The second [3,1]G level of four electrons on a many-valley donor of charge 4, by projecting the repulsion

In an isotropic effective-mass model, four electrons with spin and valley labels are bound to a fixed charge Z = 4. In the continuum and in effective hartree, H = Σᵢ(pᵢ²/2 − 4/rᵢ) + Σᵢ<ⱼ 1/rᵢⱼ. The sector [3,1]G has an orbital function of Young symmetry [3,1] (three electrons can share an orbital, but not four), L = 4 and even parity, with multiplets at E₁ ≤ E₂ ≤ …. Enclose E₂.

Bounds and ranges are rounded outwards (lower ends down, upper ends up), with levels without repulsion and the blocks' levels rounded down. The shares kept and each step's gap come from the printed numbers.

Without repulsion the orbitals lie at −8/n², and [3,1]G begins with 1s³5g at −24.32; 1s³6g at −24.223; 1s³7g at −24.164. So E₂ ≥ −24.223. As Z → ∞ the second level becomes 1s³6g. The hydrogenic Slater integrals of 1s³6g, in units of Z, are F⁰ = 5/8 for 1s²; F⁰ = 0.02778, G⁴ = 1.071×10⁻⁷ for 1s6g.

For a projector P on pair functions, Cauchy–Schwarz gives 1/r₁₂ ≥ P(P r₁₂ P)⁻¹P (Bazley). With a single function this replaces ⟨1/r₁₂⟩ by 1/⟨r₁₂⟩. At Z = 4 the six pairs of 1s³6g [3,1]G are:
pair | number | ⟨1/r₁₂⟩ | ⟨r₁₂⟩ | share kept
1s² [2]S | 3 | F⁰ = 2.500 | 0.5469 | 73%
1s6g [1,1]G | 2 | F⁰ − G⁴/9 = 0.1111 | 11.01 | 82%
1s6g [2]G | 1 | F⁰ + G⁴/9 = 0.1111 | 11.01 | 82%
Summed over pairs, that keeps 5.76 of a repulsion of 7.83.

Let P cover all pairs from 1s, 5g–6g, so that an electron outside this set feels no repulsion. Lower all omitted orbitals of each l to the first of them, written for instance ≥7g (Fox). This comparison Hamiltonian splits into blocks. The inner block, with all four in the set, has 148 states, starting at −18.501 and −18.328. The others have infinitely degenerate levels. Here are the lowest few, one for each symmetry of the core, which is named by its largest component:
1s³ [3]S + ≥7g: −18.515 − 8/49 ≥ −18.679
1s² [2]S + ≥2p, ≥4f: −14.172 − 8/4 − 8/16 ≥ −16.672
1s²6g [2,1]G + ≥2s: −14.248 − 8/4 ≥ −16.248
1s²6g [3]G + ≥2s: −14.248 − 8/4 ≥ −16.248
The first undercuts −18.328, so E₂ ≥ −18.679.

Next we add hydrogenic shells or compact orbitals r^(l+j) exp(−8r), j = 0, 1, …, whose one-electron levels are also replaced by lower bounds. Compact (1,1) means one s and one p in all. At each step E₂ lies above the lesser of the two block columns, and below full CI in the same orbitals, all verified in interval arithmetic. Gaps are relative to 6.944, the best CI energy's rise above −24.223, and times leave out the integrals and the other moves.
step | added | states | inner block's second level | lowest other block | CI | gap | seconds | other moves tried, and their gaps
1 | 1s, 5g–6g | 148 | −18.328 | [3]S + ≥7g at −18.679 | −16.251 | 35% | 1.5 | –
2 | compact (1,1) | 256 | −17.703 | [3]S + ≥7g at −18.053 | −16.534 | 22% | 0.1 | 7g–8g: 31%
3 | compact (2,2,1) | 1108 | −17.376 | [3]S + ≥7g at −17.727 | −16.852 | 13% | 0.8 | 7g–8g: 18%
4 | 7g–8g | 5772 | −17.556 | [3]S + ≥9g at −17.662 | −17.089 | 8.3% | 4.6 | compact (3,3,2,1): 8.9%
5 | compact (3,3,2,1) | 16861 | −17.429 | [3]S + ≥9g at −17.535 | −17.220 | 4.5% | 24 | 9g–10g: 7.5%
6 | compact (5,4,3,2) | 45242 | −17.379 | [3]S + ≥9g at −17.484 | −17.279 | 3.0% | 47 | 9g–10g: 3.7%
Step 4 moves the limiting block's ≥7g to ≥9g, worth 8(1/49 − 1/81) = 0.0645, and the bound, now set by [3]S + ≥9g, gains 0.065. The block [3]S + ≥9g still limits the last step. Further shells weren't added, within the limits set on the ladder. Thus −17.484 ≤ E₂ ≤ −17.279, from step 6.

These diagnostics are uncertified, and use unrounded values. The last CI state's repulsion of 6.14 comes mainly from the pair symmetries below. The fourth column is the share that the projection misses in each step's own CI state, or a dash if that has no such pairs. The last is how far the second inner level, whichever state that then is, falls if this symmetry's repulsion is dropped.
symmetry | pairs | repulsion | missed at steps 1–6 | fall
[2]S | 2.99 | 5.92 | 27%, 6.7%, 2.8%, 2.8%, 1.8%, 1.4% | 6.62
[1,1]G | 2.00 | 0.137 | 12%, 12%, 12%, 1.3%, 1.3%, 1.3% | 0.132
[2]G | 1.00 | 0.0687 | 12%, 12%, 12%, 1.3%, 1.3%, 1.3% | 0.0618
[2]P° | 0.01 | 0.0133 | –, 21%, 7.1%, 7.1%, 3.5%, 2.7% | 0.0156
In all 0.085 is missed, 96% of it in [2]S pairs, against a last gap of 0.205 that includes a drop of 0.105 to the block [3]S + ≥9g. Traces aside, the CI state (in brackets, the inner block's) has 2.993 (2.994) s, 0.006 (0.006) p and 1.000 (1.000) g electrons, and in unscreened orbitals it includes 41% (39%) 1s³6g, 36% (41%) 1s³8g and 12% (9.9%) 1s³5g.

The [3,1]G continuum starts at the lowest [3]S level of three electrons, which a separate calculation puts in [−17.30, −17.29]. The trial energy is above that, so min–max improves the upper bound to E₂ ≤ −17.29. The bounds don't show that E₂ lies below the edge, but only that it's bound by at most 0.20. Step 6's other eigenvalues put E₁ in [−17.484, −17.307]. With the inner block's next level in place of its second, the best step gives only E₃ ≥ −17.484, which proves no gap above E₂.

Beyond first order, Δ = E₂ + (109/72)Z² − 1.95833Z lies in [−1.096, −0.901]. Projection and CI at other charges give:
Z = 6 (1s, 5g–8g + 14 compact): E₂ in [−43.930, −43.667], Δ in [−1.180, −0.916]
Z = 10 (1s, 5g–8g + 14 compact): E₂ in [−133.038, −132.727], Δ in [−1.233, −0.921]